Combining N-representability conditions on a budget: the valence electrons of GaC⁺ at 2.75 Å

GaC⁺, with its nuclei 2.75 Å apart along z. We keep 6 electrons in 8 localized ROHF/def2-SVP orbitals of the triplet, and freeze the other 30. Filled in the mean field: 1 = s(C), 2 = s(Ga). Half filled: 3 = px(C), 4 = py(C). Empty: 5 = px(Ga), 6 = py(Ga), 7 = pz(Ga), 8 = pz(C).

H = Σ h_pq E_pq + ½ Σ (pq|rs)(E_pq E_rs − δ_qr E_ps), where E_pq = a_p†a_q + b_p†b_q, and a and b annihilate up and down electrons. Our bounds are for this finite model, defined by these rounded integrals, with h_pq = h_qp, (pq|rs) = (qp|rs) = (rs|pq) and all others zero. Repulsion integrals under 5 were replaced by their mean field. All energies are in millihartree.
h11 = −2834, h22 = −1900, h33 = −2482, h44 = −2482, h55 = −1493, h66 = −1493, h77 = −1572, h88 = −2529, h12 = −67, h17 = 131, h18 = 89, h27 = −182, h28 = 116, h35 = 89, h46 = 89, h78 = 34
(11|11) = 564, (11|22) = 199, (11|33) = 549, (11|44) = 549, (11|55) = 184, (11|66) = 184, (11|77) = 213, (11|88) = 568, (22|22) = 387, (22|33) = 191, (22|44) = 191, (22|55) = 329, (22|66) = 329, (22|77) = 335, (22|88) = 199, (33|33) = 577, (33|44) = 519, (33|55) = 181, (33|66) = 178, (33|77) = 204, (33|88) = 538, (44|44) = 577, (44|55) = 178, (44|66) = 181, (44|77) = 204, (44|88) = 538, (55|55) = 316, (55|66) = 280, (55|77) = 284, (55|88) = 183, (66|66) = 316, (66|77) = 284, (66|88) = 183, (77|77) = 322, (77|88) = 212, (88|88) = 623
(13|13) = 113, (14|14) = 113, (17|17) = 13, (18|18) = 116, (25|25) = 68, (26|26) = 68, (27|27) = 69, (28|28) = 8, (34|34) = 29, (35|35) = 7, (38|38) = 30, (46|46) = 7, (48|48) = 30, (56|56) = 18, (57|57) = 18, (67|67) = 18
(11|12) = 9, (11|17) = −57, (11|18) = −15, (11|27) = 46, (11|28) = −40, (11|35) = −41, (11|46) = −41, (11|78) = 12, (22|17) = 17, (22|18) = −32, (22|27) = 6, (22|28) = 23, (22|35) = 12, (22|46) = 12, (33|12) = 7, (33|17) = −56, (33|18) = −5, (33|27) = 42, (33|28) = −37, (33|35) = −45, (33|46) = −39, (33|78) = 11, (44|12) = 7, (44|17) = −56, (44|18) = −5, (44|27) = 42, (44|28) = −37, (44|35) = −39, (44|46) = −45, (44|78) = 11, (55|17) = 12, (55|18) = −24, (55|28) = 18, (55|35) = 12, (55|46) = 9, (66|17) = 12, (66|18) = −24, (66|28) = 18, (66|35) = 9, (66|46) = 12, (77|17) = 13, (77|18) = −34, (77|28) = 13, (77|35) = 7, (77|46) = 7, (88|12) = 8, (88|17) = −57, (88|18) = 5, (88|27) = 45, (88|28) = −44, (88|35) = −41, (88|46) = −41, (88|78) = 13
(12|18) = −14, (12|27) = 10, (13|15) = −12, (13|25) = 9, (13|37) = −16, (13|57) = 8, (14|16) = −12, (14|26) = 9, (14|47) = −16, (14|67) = 8, (17|28) = 7, (17|35) = 9, (17|46) = 9, (18|27) = −11, (18|35) = −5, (18|46) = −5, (18|78) = −14, (23|25) = 6, (24|26) = 6, (25|58) = 9, (26|68) = 9, (27|28) = −6, (28|35) = 5, (28|46) = 5, (35|46) = 6

What is the best lower bound on the energy E of the lowest triplet that we can find, if the conditions that we add to P, Q and G may cost 4000 in all? The variational 2-RDM (two-electron reduced density matrix) lower bound, or bootstrap, is a semidefinite program. Its unknowns are the one- and two-body moments (expectation values), and it minimizes ⟨H⟩ under conditions that the true state meets. The moments that it finds, the minimizer, need not be those of any state. They can be taken real, and averaged over spin rotations and the changes of orbitals' signs that leave H unchanged. For an open shell, averaging over rotations makes the program smaller but the bound weaker. We start with the sum rules ⟨N⟩ = 6, ⟨E_pq N⟩ = 6⟨E_pq⟩ and ⟨S²⟩ = 2, and with ⟨O†O⟩ ≥ 0 for every O that removes two electrons (the P condition), adds two (Q) or moves one (G).

For orbital 1, say, n1 = E11, m1 = 2 − n1, q1 = n1 − 1, S1 is its spin, and z1, s1 and d1 project on zero, single and double occupation. A configuration lists the number of electrons in each orbital. The upper bound comes from a trial state, here an equal mixture of the two degenerate lowest triplet eigenvectors, at −9510.637. Its main configurations, with their weights rounded down, are 22100001 43.1%, 22010001 43.1%, 22100010 3.7%, 22010010 3.7%, 02210001 0.95%, 02120001 0.95%. Numbers are computed in floating point unless they are called proved. Proved bounds are rounded outwards. Unproved energies and gains can be off by 1 in their last digit, as we round them so that they add up. Working uses the printed numbers, an expectation value given without working uses the unrounded moments, and a 0 may be a small number rounded.

P, Q and G give −9542.771, which leaves a gap of 32.134. We show a few of the moments, rounded, in units of 10⁻³. We mostly pick ones that differ a lot from the trial state's, or that a test below depends on.
moment | meaning | trial state | minimizer
q8 | excess electrons in pz(C) | −77 | −271
s8 | pz(C) singly occupied | 915 | 703
z1 | s(C) empty | 23 | 76
S1·S3 | spin correlation of s(C) and px(C) | 0 | 26
S1·S8 | spin correlation of s(C) and pz(C) | 0 | 29
E71 | an electron from s(C) to pz(Ga) | 25 | 55
E81² | a pair from s(C) to pz(C) | −16 | −157
Against the trial state, the minimizer changes the terms of H that move no electrons by +25.96. Among the others, it saves most on moving a pair from s(C) to pz(C) (−16.35), then an electron from s(C) to pz(Ga) (−8.85), then a pair from s(C) to px(C) (−6.24).

Erdahl's T1 condition is ⟨O†O + OO†⟩ ≥ 0 for any sum O of products of three annihilators. The three-body terms cancel. T2 is like T1, but for products of a creator followed by two annihilators. The negative eigenvalues of the whole T1 matrix, over spin orbitals, add up to −614 in those units, with most weight on products of the orbitals 278 (9%), 134 (9%), 138 (7%) and 148 (7%). Those of T2 add up to −2999, led by 1†18 (3%), 1†13 (3%), 1†14 (3%) and 1†17 (3%).

To find the numbered tests, we scan thousands of simple inequalities at the minimizer, and pick a few that it breaks, favouring short ones with a large estimated gain.

(1) W = S1·S7 − 2 S1·S8 vanishes unless s(C) has an unpaired electron. If only orbital 7 has one too, W ≥ −¾, and if only 8 has, W ≥ −½. If both have, W is −¼ in the quartet and ¼ ± ½√7 in the doublets. So, rounding down, W ≥ −(9/8) s1.
⟨(9/8) s1 + S1·S7 − 2 S1·S8⟩ = (9/8)(10) + (−6) − 2(29) ≈ −53, which is impossible. The trial state gives 5.4.

(2) An odd number of electrons in pz(C) leaves a net spin. With Y = q8 and T = 2 S1 − S8, Y + 2Tz is odd, so its square is at least 1, and averaging over rotations gives 3Y² + 4T² ≥ 3.
⟨Y²⟩ = ⟨1 − s8⟩ = 1000 − 703 = 297
⟨T²⟩ = ⟨3 s1 + ¾ s8 − 4 S1·S8⟩ = 3(10) + ¾(703) − 4(29) ≈ 441
⟨3Y² + 4T² − 3⟩ = 3(297) + 4(441) − 3000 = −345, which is impossible. The trial state gives 62.

(3) An odd number of electrons in px(C) leaves a net spin. With Y = q3 and T = 2 S1 − S3, Y + 2Tz is odd, so 3Y² + 4T² ≥ 3.
⟨Y²⟩ = ⟨1 − s3⟩ = 1000 − 632 = 368
⟨T²⟩ = ⟨3 s1 + ¾ s3 − 4 S1·S3⟩ = 3(10) + ¾(632) − 4(26) = 400
⟨3Y² + 4T² − 3⟩ = 3(368) + 4(400) − 3000 = −296, which is impossible. The trial state gives 65.

(4) W = S1·S6 − 3 S1·S8 vanishes unless s(C) has an unpaired electron. If only orbital 6 has one too, W ≥ −¾, and if only 8 has, W ≥ −¾. If both have, W is −½ in the quartet and ½ ± ½√13 in the doublets. So, rounding down, W ≥ −(11/8) s1.
⟨(11/8) s1 + S1·S6 − 3 S1·S8⟩ = (11/8)(10) + (−2) − 3(29) ≈ −75, which is impossible. The trial state gives 6.7.

Three sets in braces give the orbitals for each of O's three factors. Doublet or quartet limits O to that spin. We can ask that a few orbitals have a positive reduced density matrix, with only the electron numbers and spins that the other orbitals can complete. Its higher moments are new unknowns, shared with any other condition on those orbitals. Three-positivity is ⟨O†O⟩ ≥ 0 for every O with terms of degree one and three, with the three-body moments as new unknowns.
A condition's cost is its number of Lagrange multipliers: one for an equation or inequality, and r(r + 1)/2 for each spin block with r rows, which makes 6304 for P, Q and G. Its least eigenvalue is that of its matrix at the current minimizer, in the moments' units, with a row for each distinct product of operators. Its gain is the rise in the bound when we add it and solve again. A density matrix has a row for each allowed state. Higher moments are chosen to make the least eigenvalue as large as possible, even where kept conditions share them.
These are the candidates, each tried on its own. Some come from the tests. The others are of types drawn at random, with any orbitals picked from many choices for a large estimated gain, at this minimizer or at the one with another candidate added.
condition | cost | least eigenvalue | gain
(a) density matrix of {1,8} | 15 | −14 | 3.425
(b) T2 on {1,7}†{1}{3,4} | 46 | −35 | 7.224
(c) density matrix of {1,7,8} | 104 | −3.6 | 4.589
(d) density matrices of {1,2,8}, {1,4,8}, {1,5,8} and {1,6,8} | 416 | −3.5 | 7.734
(e) density matrix of {1,3,5,7} | 879 | −0.98 | 5.907
(f) three-positivity on {1,3,7} | 1094 | −22 | 4.618
(g) three-positivity on {1,7,8} | 1094 | −22 | 4.414
(h) doublet T2 on {1,2,7,8}†{1,7}{1,3,4,8} | 1830 | −39 | 10.973

Do the gains add? We try some pairs.
conditions | cost | sum of their gains | gain together
(a) and (b) | 61 | 10.649 | 9.419
(a) and (d) | 431 | 11.159 | 7.734
(a) and (e) | 894 | 9.332 | 9.105
(b) and (d) | 462 | 14.958 | 11.144
(b) and (g) | 1140 | 11.638 | 10.280
(b) and (h) | 1876 | 18.197 | 10.973
(c) and (d) | 520 | 12.323 | 9.114
(c) and (h) | 1934 | 15.562 | 11.632
(d) and (e) | 1295 | 13.641 | 12.126
(e) and (f) | 1973 | 10.525 | 5.907
(e) and (h) | 2709 | 16.880 | 12.676
(f) and (g) | 2188 | 9.032 | 8.557
Of these pairs, (b) and (h) overlap most, by 7.224. No pair gains much more than its parts.

These are all the combinations that fit the budget and leave no room for another candidate.
conditions | cost | sum of their gains | gain together
(a), (b), (c), (d), (e), (f) and (g) | 3648 | 37.911 | 14.518
(a), (b), (c), (d), (e) and (h) | 3290 | 39.852 | 15.167
(a), (b), (c), (d), (f) and (h) | 3505 | 38.563 | 13.836
(a), (b), (c), (d), (g) and (h) | 3505 | 38.359 | 13.317
(a), (b), (c), (e), (f) and (h) | 3968 | 36.736 | 13.561
(a), (b), (c), (e), (g) and (h) | 3968 | 36.532 | 13.561
We keep (a), (b), (c), (d), (e) and (h). Adding up the separate gains would have made the same choice.

The gap is now 16.967. What is still wrong with the minimizer?
moment | meaning | trial state | minimizer
q4 | excess electrons in py(C) | −478 | −295
s8 | pz(C) singly occupied | 915 | 767
m2n7 | holes in s(Ga) times electrons in pz(Ga) | 38 | 76
S3·S4 | spin correlation of px(C) and py(C) | 0 | 38
E81² | a pair from s(C) to pz(C) | −16 | −73
Against the trial state, the minimizer changes the terms of H that move no electrons by +18.59. Among the others, it saves most on moving a pair from s(C) to pz(C) (−6.66), then an electron from s(C) to pz(Ga) (−6.62), then a pair from s(C) to px(C) (−5.67).

The negative eigenvalues of T1 add up to −215, led by 134 (11%), 138 (9%), 278 (6%) and 148 (5%). Those of T2 add up to −1795, led by 6†46 (2%), 2†27 (2%), 2†28 (2%) and 6†16 (2%).

(5) X = n5 + n6 + n7 − m2, the electrons in s(Ga), px(Ga), py(Ga) and pz(Ga) less 2, takes integer values, so X² ≥ X.
⟨X⟩ = ⟨n5 + n6 + n7 − m2⟩ = 35 + 39 + 131 − 86 = 119
⟨X²⟩ = ⟨m2 + n5 + n6 + n7 + 2 z2 + 2 d5 + 2 d6 + 2 d7 − 2 m2n5 − 2 m2n6 − 2 m2n7 + 2 n5n6 + 2 n5n7 + 2 n6n7⟩ = 86 + 35 + 39 + 131 + 2(39) + 2(13) + 2(16) + 2(16) − 2(59) − 2(67) − 2(76) + 2(6) + 2(6) + 2(9) = 97
⟨½X(X − 1)⟩ = ½(97) − ½(119) = −11, which is impossible. The trial state gives 1.3.

(6) While px(C) holds one electron, the other orbitals have spin ½ or 3/2, to make 1 in all. Then S3·S = ½(S² + S3² − (S − S3)²) is 1 or −½. So S3·S ≤ s3.
⟨S3·S⟩ = ⟨¾ s3 + S1·S3 + S2·S3 + S3·S4 + S3·S5 + S3·S6 + S3·S7 + S3·S8⟩ = ¾(435) + 2 + 7 + 38 + (−1) + 3 + 6 + 79 ≈ 460
⟨s3 − S3·S⟩ = 435 − 460 = −25, which is impossible. The trial state gives 1.1.

T2′ extends T2 by letting each of its two squares add its own single annihilators, on any of the same orbitals, to O.
Leaving out each addition in turn would lose 0.000, 0.000, 0.596, 1.606, 1.850 and 0.649. So T2 on {1,7}†{1}{3,4}, for one, could now be dropped. For comparison, P, Q and G would leave 22.496 with all of T1 at a cost of 15792, or 4.247 with all of T2′ at a cost of 164856.

For the member of the multiplet with Sz = S, which S₊ annihilates, instead of the average over rotations, P, Q and G alone would cost 18200 and leave an energy gap of 9.833.

For the conditions that we kept, the Lagrange multipliers write H as a constant plus terms with nonnegative expectation values (a sum-of-squares certificate, too long to print). Rounding them and the trial state, checking in exact arithmetic and rounding the result outwards proves −9527.604 ≤ E ≤ −9510.636.
Evaluating the certificate in the trial state shows where the remaining gap is, rounded so as to add up: 3.825 in P, 1.329 in Q, 8.619 in G, 0.287 in the density matrix of {1,7,8}, 0.689 in the density matrices of {1,2,8}, {1,4,8}, {1,5,8} and {1,6,8}, 0.966 in the density matrix of {1,3,5,7} and 1.252 in doublet T2 on {1,2,7,8}†{1,7}{1,3,4,8}. The other conditions have under 0.001 each.